Testing a 2-RDM bound against second-order perturbation theory: two C–H σ bonds and one empty orbital of methyllithium with its C–H3, C–H4 and C–H5 bonds stretched to 1.70 Å

Methyllithium (CH₃Li, SMILES [Li]C), with its C–H3, C–H4 and C–H5 bonds stretched from 1.09 to 1.70 Å. We keep 4 electrons in 5 localized RHF/def2-SVP orbitals, and freeze the other 8. Filled in the mean field: 1 = σ(C–H3), 2 = σ(C–H4). Empty: 3 = p(Li), 4 = σ*(C–H3), 5 = σ*(C–H4).

H = Σ h_pq E_pq + ½ Σ (pq|rs)(E_pq E_rs − δ_qr E_ps), where E_pq = a_p†a_q + b_p†b_q, and a and b annihilate up and down electrons. Our bounds are for this finite model, defined by these rounded integrals, with h_pq = h_qp, (pq|rs) = (qp|rs) = (rs|pq) and all others zero. Repulsion integrals under 8 were replaced by their mean field. All energies are in millihartree.
h11 = −1478, h22 = −1478, h33 = −593, h44 = −1195, h55 = −1195, h12 = −76, h13 = −68, h14 = −126, h15 = −32, h23 = 68, h24 = −32, h25 = −126, h34 = −6, h35 = 6, h45 = −29
(11|11) = 502, (11|22) = 292, (11|33) = 186, (11|44) = 499, (11|55) = 325, (22|22) = 502, (22|33) = 186, (22|44) = 325, (22|55) = 499, (33|33) = 260, (33|44) = 193, (33|55) = 193, (44|44) = 543, (44|55) = 375, (55|55) = 543
(12|12) = 11, (13|13) = 8, (14|14) = 156, (15|15) = 13, (23|23) = 8, (24|24) = 13, (25|25) = 156, (45|45) = 19
(11|12) = 13, (11|13) = 44, (11|14) = −20, (11|23) = −12, (11|24) = 22, (11|25) = 78, (11|35) = −11, (11|45) = 8, (22|12) = 13, (22|13) = 12, (22|14) = 78, (22|15) = 22, (22|23) = −44, (22|25) = −20, (22|34) = 11, (22|45) = 8, (33|14) = 19, (33|25) = 19, (44|12) = 13, (44|13) = 45, (44|14) = 12, (44|23) = −18, (44|24) = 17, (44|25) = 104, (44|35) = −17, (55|12) = 13, (55|13) = 18, (55|14) = 104, (55|15) = 17, (55|23) = −45, (55|25) = 12, (55|34) = 17
(12|14) = 12, (12|15) = 10, (12|24) = 10, (12|25) = 12, (12|45) = 10, (13|25) = 8, (14|15) = 8, (14|23) = −8, (14|25) = 45, (14|34) = 27, (14|35) = −8, (14|45) = −8, (15|24) = 9, (15|45) = 14, (24|25) = 8, (24|45) = 14, (25|34) = 8, (25|35) = −27, (25|45) = −8

To see why a bound on the energy E of the lowest singlet is loose, we weaken the correlation. Let F = Σ ε_p n_p, where ε is the diagonal of the Fock matrix, and replace H by F + λ(H − F). Does the bound get the energy right to second order in λ, and which conditions make it do so? The variational 2-RDM (two-electron reduced density matrix) lower bound, or bootstrap, is a semidefinite program. Its unknowns are the one- and two-body moments (expectation values), and it minimizes ⟨H⟩ under conditions that the true state meets. The moments that it finds, the minimizer, need not be those of any state. They can be taken real, and averaged over spin rotations. We start with the sum rules ⟨N⟩ = 4, ⟨E_pq N⟩ = 4⟨E_pq⟩ and ⟨S²⟩ = 0, and with ⟨O†O⟩ ≥ 0 for every O that removes two electrons (the P condition), adds two (Q) or moves one (G). At each step we try further conditions, shortlist them by their results, and from that list keep the cheapest that gains at least half as much as the best, as λ → 0 when we aim at weak coupling and otherwise at λ = 1.

For orbital 1, say, α1 = a1†a1, β1 = b1†b1, α1′ = 1 − α1, n1 = E11, m1 = 2 − n1, S1 is its spin, and z1, s1 and d1 project on zero, single and double occupation. A configuration lists the number of electrons in each orbital. The upper bound comes from a trial state, here the lowest singlet eigenvector, at −3830.734. Its main configurations, with their weights rounded down, are 22000 91.7%, 02020 3.7%, 20002 3.7%, 11011 0.39%, 00022 0.15%, 21100 0.02%. Numbers are computed in floating point unless they are called proved. Proved bounds are rounded outwards. Unproved energies and gains can be off by 1 in their last digit, as we round them so that they add up. Working uses the printed numbers, an expectation value given without working uses the unrounded moments, and a 0 may be a small number rounded.

The ε_p = h_pp + Σ_i [2(pp|ii) − (pi|pi)], summed over filled i, are −403, −403, 135, 284 and 284. The mean-field determinant has ⟨H⟩ = −3762.
Second-order perturbation theory lowers the energy by λ² times the sum over excitations of a squared matrix element divided by the rise in F. That is 156²/1374 ≈ 17.71 for 11→44, 156²/1374 ≈ 17.71 for 22→55, 4(45² − 45·9 + 9²)/1374 ≈ 4.95 for 12→45, 4·8²/1225 ≈ 0.21 for 12→34, 4·8²/1225 ≈ 0.21 for 12→35, 13²/1374 ≈ 0.12 for 11→55, 13²/1374 ≈ 0.12 for 22→44, 2·8²/1374 ≈ 0.09 for 11→45 and 0.21 for the rest, which add up to 41.33.

At λ = 1, ½ and ¼, the lowest singlet's energy less the determinant's, divided by λ², is −68.734, −51.400 and −45.773. The gaps that P, Q and G leave, divided by λ², are 1.961, 1.152 and 0.931. Their limit as λ → 0 comes from another semidefinite program, for the first- and second-order changes in the moments, and is 0.798. It isn't zero, so P, Q and G get even the second-order energy wrong.

Step 1. We aim at weak coupling, and look at λ = ¼, with the lowest eigenvector there as the trial state. We show a few of the moments, rounded, in units of 10⁻⁶. We mostly pick ones that differ a lot from the trial state's, or that a test below depends on.
moment | meaning | trial state | minimizer
d5 | σ*(C–H4) doubly occupied | 1020 | 1067
m1m2 | holes in σ(C–H3) times holes in σ(C–H4) | 259 | 614
n4n5 | electrons in σ*(C–H3) times electrons in σ*(C–H4) | 247 | 581
S4·S5 | spin correlation of σ*(C–H3) and σ*(C–H4) | −61 | −72
E41² | a pair from σ(C–H3) to σ*(C–H3) | −63651 | −64737
E52² | a pair from σ(C–H4) to σ*(C–H4) | −63651 | −64737
E12E54 | electrons from σ(C–H4) to σ(C–H3) and from σ*(C–H3) to σ*(C–H4) | −1331 | −1726
Against the trial state, the minimizer changes the terms of H that move no electrons by +0.062. Among the others, it saves most on moving a pair from σ(C–H3) to σ*(C–H3) (−0.042), then a pair from σ(C–H4) to σ*(C–H4) (−0.042), then two electrons from σ(C–H3) and σ(C–H4) to σ*(C–H3) and σ*(C–H4) (−0.013).
With K = n3 + n4 + n5 electrons excited, ⟨K(K − 1)⟩/⟨K⟩ would be 1 for double excitations alone. It is 1.00 in the trial state and 1.17 in the minimizer, whose excitations come in larger bunches.

To leading order, a double excitation's probability is the square of its amplitude, the moment that moves two electrons from given filled to given empty spin orbitals. So the sum of those squares, divided by half the number of excited electrons, should be at most 1 to that order. It is 0.998 in the trial state and 1.028 in the minimizer, which gets more amplitude than it pays for in excited electrons.

To find the numbered tests, we scan thousands of simple inequalities at the minimizer, and pick a few that it breaks, favouring short ones with a large estimated gain.

Erdahl's T2 condition is ⟨O†O + OO†⟩ ≥ 0 for any sum O of products of a creator followed by two annihilators. The three-body terms cancel.
(1) This tests the amplitude for moving two electrons from σ(C–H4) and σ*(C–H3) to σ(C–H3) and σ*(C–H4) with the T2 operators u = E12a5, v = E45a5 and w = E21a5, writing (u,v) for ⟨u†v + vu†⟩.
(u,u) = ⟨m2 − ½ m1m2 + ½ m1n5 − ½ m2n5 − 2 S1·S2⟩ = 2363 − ½(614) + ½(603) − ½(4472) − 2(−63) = 247.5
(v,v) = ⟨½ n4 + d5 − ½ n4n5⟩ = ½(2340) + 1067 − ½(581) = 1946.5
(w,w) = ⟨m1 − ½ m1m2 − ½ m1n5 + ½ m2n5 − 2 S1·S2⟩ = 2363 − ½(614) − ½(603) + ½(4472) − 2(−63) = 4116.5
(u,v) = ⟨½ E12E54⟩ = ½(−1726) = −863
(u,w) = ⟨E21²⟩ = 565
(v,w) = ⟨½ E21E54⟩ = ½(−139) = −69.5
For O = 7u + 3v − w, (O,O) = 49(247.5) + 9(1946.5) + 4116.5 + 42(−863) − 14(565) − 6(−69.5) = −9976.5, which is impossible. The trial state gives 3915.

(2) W = 8 S2·S5 + 3 S4·S5 vanishes unless σ*(C–H4) has an unpaired electron. If only orbital 2 has one too, W ≥ −6, and if only 4 has, W ≥ −9/4. If both have, W is 11/4 in the quartet and −25/4 or ¾ in the doublets. So W ≥ −(25/4) s5.
⟨(25/4) s5 + 8 S2·S5 + 3 S4·S5⟩ = (25/4)(205) + 8(−151) + 3(−72) ≈ −143, which is impossible. The trial state gives 53.

T1 is like T2, but for products of three annihilators. T2′ extends T2 by letting each of its two squares add its own single annihilators, on any of the same orbitals, to O. Three sets in braces give the orbitals for each of O's three factors. Doublet or quartet limits O to that spin. We can ask that a few orbitals have a positive reduced density matrix, with only the electron numbers and spins that the other orbitals can complete. Its higher moments are new unknowns, shared with any other condition on those orbitals.
A condition's cost is its number of Lagrange multipliers: one for an equation or inequality, and r(r + 1)/2 for each spin block with r rows, which makes 1000 for P, Q and G.
Several candidates are chosen in advance, with each factor on all the filled or all the empty orbitals. They include two blocks of T2′ that we already expect, together, to get the second order right. To search for good orbitals for another condition, we estimate the gains of many choices at the λ that we look at, solve with up to three of the most promising, and list the best at that λ. Other candidates may just take the orbitals of a numbered test. In all we solve with 14 conditions, and list 11.
condition | cost | gap/λ² at 1 | at ½ | at ¼ | as λ → 0
quartet T1 | 55 | 1.961 | 1.152 | 0.931 | 0.798
T2 on {3,4,5}†{1,2}{1,2} | 84 | 1.961 | 1.152 | 0.931 | 0.798
density matrix of {2,4,5} | 91 | 1.592 | 0.578 | 0.425 | 0.384
(1) for every choice of orbitals | 120 | 1.715 | 0.943 | 0.827 | 0.769
T1 on {1,2}{3,4,5}{3,4,5} | 192 | 1.298 | 0.335 | 0.159 | 0.133
T2′ on {3,4,5}†{1,2}{1,2} | 259 | 1.528 | 0.471 | 0.195 | 0.000
T2′ on {1,2}†{3,4,5}{3,4,5} | 427 | 1.628 | 0.533 | 0.238 | 0.110
density matrix of {1,2,4,5} | 475 | 0.277 | 0.066 | 0.015 | 0.000
T2′ on {1,4,5}†{1,2}{4,5} | 606 | 1.135 | 0.298 | 0.173 | 0.161
T2′ on {1,2}†{3,4,5}{3,4,5} plus T2′ on {3,4,5}†{1,2}{1,2} | 686 | 1.518 | 0.467 | 0.192 | 0.000
T2 on {3,4,5}†{1,2}{3,4,5} | 837 | 1.250 | 0.330 | 0.131 | 0.044
The cheapest that gets the second order right, to these digits, is T2′ on {3,4,5}†{1,2}{1,2}. We keep the density matrix of {2,4,5}.

Step 2. We aim at weak coupling, and look at λ = ¼, with the lowest eigenvector there as the trial state.
moment | meaning | trial state | minimizer
m1m2 | holes in σ(C–H3) times holes in σ(C–H4) | 259 | 600
m2n4 | holes in σ(C–H4) times electrons in σ*(C–H3) | 281 | 596
S1·S2 | spin correlation of σ(C–H3) and σ(C–H4) | −52 | 5
S4·S5 | spin correlation of σ*(C–H3) and σ*(C–H4) | −61 | −8
E51E42 | electrons from σ(C–H3) to σ*(C–H4) and from σ(C–H4) to σ*(C–H3) | 8515 | 7175

The ratio of squared amplitudes to excited pairs is now 1.010.

(3) This tests the amplitude for moving two electrons from σ(C–H4) and σ*(C–H3) to σ(C–H3) and σ*(C–H4) with the T1 operators u = b1a2a4, v = a1b2a4 and w = a1b1a5.
(u,u) = ⟨β1α2α4 + β1′α2′α4′⟩ = ⟨½ n4 + ¼ m1m2 − ¼ m1n4 − ¼ m2n4 − ⅓ S1·S2 − ⅓ S1·S4 + ⅓ S2·S4⟩ = 120
(v,v) = ⟨α1β2α4 + α1′β2′α4′⟩ = ⟨½ n4 + ¼ m1m2 − ¼ m1n4 − ¼ m2n4 − ⅓ S1·S2 + ⅓ S1·S4 − ⅓ S2·S4⟩ = 3
(w,w) = ⟨α1β1α5 + α1′β1′α5′⟩ = ⟨½ n5 + z1 − ½ m1n5⟩ = 1905
(u,v) = ⟨−a1†b2†b1a2⟩ = ⟨⅔ S1·S2⟩ = 3
(u,w) = ⟨−a1†a5†a4a2⟩ = ⟨−⅙ E12E54 + ⅙ E52E14⟩ = 567
(v,w) = ⟨a5†b1†b2a4⟩ = ⟨⅓ E12E54 + ⅙ E52E14⟩ = −169
For O = 3u − 2v − w, (O,O) = 9(120) + 4(3) + 1905 − 12(3) − 6(567) + 4(−169) = −1117, which is impossible. The trial state gives 121.

(4) This tests the amplitude for moving two electrons from σ(C–H4) and σ*(C–H3) to σ(C–H3) and σ*(C–H4) with the T2 operators u = b4†a2a4, v = b5†a2a5 and w = b4†a1a5.
(u,u) = ⟨α2α4β4′ + α2′α4′β4⟩ = ⟨½ n4 − d4 + ⅔ S2·S4⟩ = 117
(v,v) = ⟨α2α5β5′ + α2′α5′β5⟩ = ⟨½ n5 − d5 + ⅔ S2·S5⟩ = 5
(w,w) = ⟨α1β4′α5 + α1′β4α5′⟩ = ⟨½ n5 + ¼ m1n4 − ¼ m1n5 − ¼ n4n5 + ⅓ S1·S4 + ⅓ S1·S5 + ⅓ S4·S5⟩ = 1903
(u,v) = ⟨−a4†b5†b4a5⟩ = ⟨⅔ S4·S5⟩ = −5
(u,w) = ⟨a1†a5†a4a2⟩ = ⟨⅙ E12E54 − ⅙ E52E14⟩ = −567
(v,w) = ⟨−a1†b5†b4a2⟩ = ⟨−⅓ E12E54 − ⅙ E52E14⟩ = 169
For O = 4u − 2v + w, (O,O) = 16(117) + 4(5) + 1903 − 16(−5) + 8(−567) − 4(169) = −1337, which is impossible. The trial state gives 381. Mixing in 1337/1718 ≈ 78% of the trial state would repair it, so alone it can close at most that much of the gap.

We solve with 13 conditions, and list 9.
condition | cost | gap/λ² at 1 | at ½ | at ¼ | as λ → 0
(4) alone | 1 | 1.331 | 0.476 | 0.295 | 0.246
T1 on {1}{1,2}{4,5} | 24 | 1.342 | 0.435 | 0.252 | 0.195
T1 on {1,2}{1,2}{3,4,5} | 84 | 1.282 | 0.318 | 0.152 | 0.117
T1 on {1,2}{3,4,5}{3,4,5} | 192 | 1.212 | 0.277 | 0.110 | 0.073
T2′ on {1,2}†{3,4,5}{3,4,5} plus T2′ on {3,4,5}†{1,2}{1,2} | 686 | 1.328 | 0.349 | 0.135 | 0.000
T2 on {3,4,5}†{1,2}{3,4,5} | 837 | 1.191 | 0.292 | 0.111 | 0.040
all of T1 | 875 | 0.380 | 0.082 | 0.018 | 0.000
doublet T2 on {1,2,4,5}†{1,4}{1,2,5} | 990 | 0.840 | 0.240 | 0.110 | 0.080
T2′ on {2,4,5}†{1,4}{1,2,4,5} | 1110 | 0.744 | 0.230 | 0.121 | 0.090
The cheapest that gets the second order right, to these digits, is T2′ on {1,2}†{3,4,5}{3,4,5} plus T2′ on {3,4,5}†{1,2}{1,2}. We keep T1 on {1,2}{1,2}{3,4,5}.

Step 3. We aim at full strength, and look at λ = 1. The unit is now 10⁻⁴.
moment | meaning | trial state | minimizer
m1m2 | holes in σ(C–H3) times holes in σ(C–H4) | 113 | 166
m1n5 | holes in σ(C–H3) times electrons in σ*(C–H4) | 119 | 160
m2n4 | holes in σ(C–H4) times electrons in σ*(C–H3) | 119 | 156
m2n5 | holes in σ(C–H4) times electrons in σ*(C–H4) | 1615 | 1669
E41E52 | electrons from σ(C–H3) to σ*(C–H3) and from σ(C–H4) to σ*(C–H4) | −941 | −1067
Against the trial state, the minimizer changes the terms of H that move no electrons by +2.62. Among the others, it saves most on moving two electrons from σ(C–H3) and σ(C–H4) to σ*(C–H3) and σ*(C–H4) (−1.31), then a pair from σ(C–H4) to σ*(C–H4) (−0.69), then a pair from σ(C–H3) to σ*(C–H3) (−0.67).

(5) This tests the amplitude for moving two electrons from σ(C–H4) and σ*(C–H3) to σ(C–H3) and σ*(C–H4) with the T1 operators u = a2a4b5, v = a2b2a5 and w = a1a5b5.
(u,u) = ⟨α2α4β5 + α2′α4′β5′⟩ = ⟨½ m2 − ¼ m2n4 − ¼ m2n5 + ¼ n4n5 + ⅓ S2·S4 − ⅓ S2·S5 − ⅓ S4·S5⟩ = ½(874) − ¼(156) − ¼(1669) + ¼(138) + ⅓(8) − ⅓(−18) − ⅓(−27) ≈ 33
(v,v) = ⟨α2β2α5 + α2′β2′α5′⟩ = ⟨½ n5 + z2 − ½ m2n5⟩ = ½(865) + 407 − ½(1669) = 5
(w,w) = ⟨α1α5β5 + α1′α5′β5′⟩ = ⟨½ m1 + d5 − ½ m1n5⟩ = ½(874) + 406 − ½(160) = 763
(u,v) = ⟨−a4†b5†b2a5⟩ = ⟨−⅙ E42n5 − ⅓ E52E45⟩ = −⅙(4) − ⅓(5) ≈ −2.3
(u,w) = ⟨a1†a5†a4a2⟩ = ⟨⅙ E12E54 − ⅙ E52E14⟩ = ⅙(−544) − ⅙(419) = −160.5
(v,w) = ⟨−a1†b5†b2a2⟩ = ⟨−½ E12E52⟩ = −½(−83) = 41.5
For O = 4u − 3v + w, (O,O) = 16(33) + 9(5) + 763 − 24(−2.3) + 8(−160.5) − 6(41.5) ≈ −142, which is impossible. The trial state gives 135.

Braces limit O to some orbitals.
We solve with 9 conditions, and list 7.
condition | cost | gap/λ² at 1 | at ½ | at ¼ | as λ → 0
(5) with any coefficients | 6 | 1.246 | 0.318 | 0.152 | 0.117
T1 on {1,2}{3,4,5}{3,4,5} | 192 | 1.209 | 0.264 | 0.096 | 0.062
T2 on {1,2}†{1,2}{3,4,5} | 378 | 1.259 | 0.280 | 0.102 | 0.056
T2′ on {1,2,5} | 606 | 1.232 | 0.299 | 0.145 | 0.113
doublet T1 | 820 | 0.380 | 0.082 | 0.018 | 0.000
T2 on {3,4,5}†{1,2}{3,4,5} | 837 | 1.191 | 0.278 | 0.094 | 0.035
all of T1 | 875 | 0.380 | 0.082 | 0.018 | 0.000
The cheapest that gets the second order right, to these digits, is doublet T1. We keep doublet T1.

In one more step we find no promising test that differs much from the earlier ones. We solve with 4 conditions, but find none that narrows the gap at λ = 1, so we stop.

At λ = 1 the gap is now 0.380, and the error in the second-order energy has gone from 0.798 to 0.000. Leaving out each addition in turn would lose 0.014, 0.000 and 0.902 at λ = 1. For comparison, P, Q and G would leave 0.394 with all of T1 at a cost of 875, or 0.041 with all of T2′ at a cost of 10455.

For the conditions that we kept, the Lagrange multipliers write H as a constant plus terms with nonnegative expectation values (a sum-of-squares certificate, too long to print). Rounding them and the trial state, checking in exact arithmetic and rounding the result outwards proves −3831.114 ≤ E ≤ −3830.733.
Evaluating the certificate in the trial state shows where the remaining gap is, rounded so as to add up: 0.034 in P, 0.017 in Q, 0.177 in G, 0.024 in the density matrix of {2,4,5} and 0.128 in doublet T1. The other condition has under 0.001.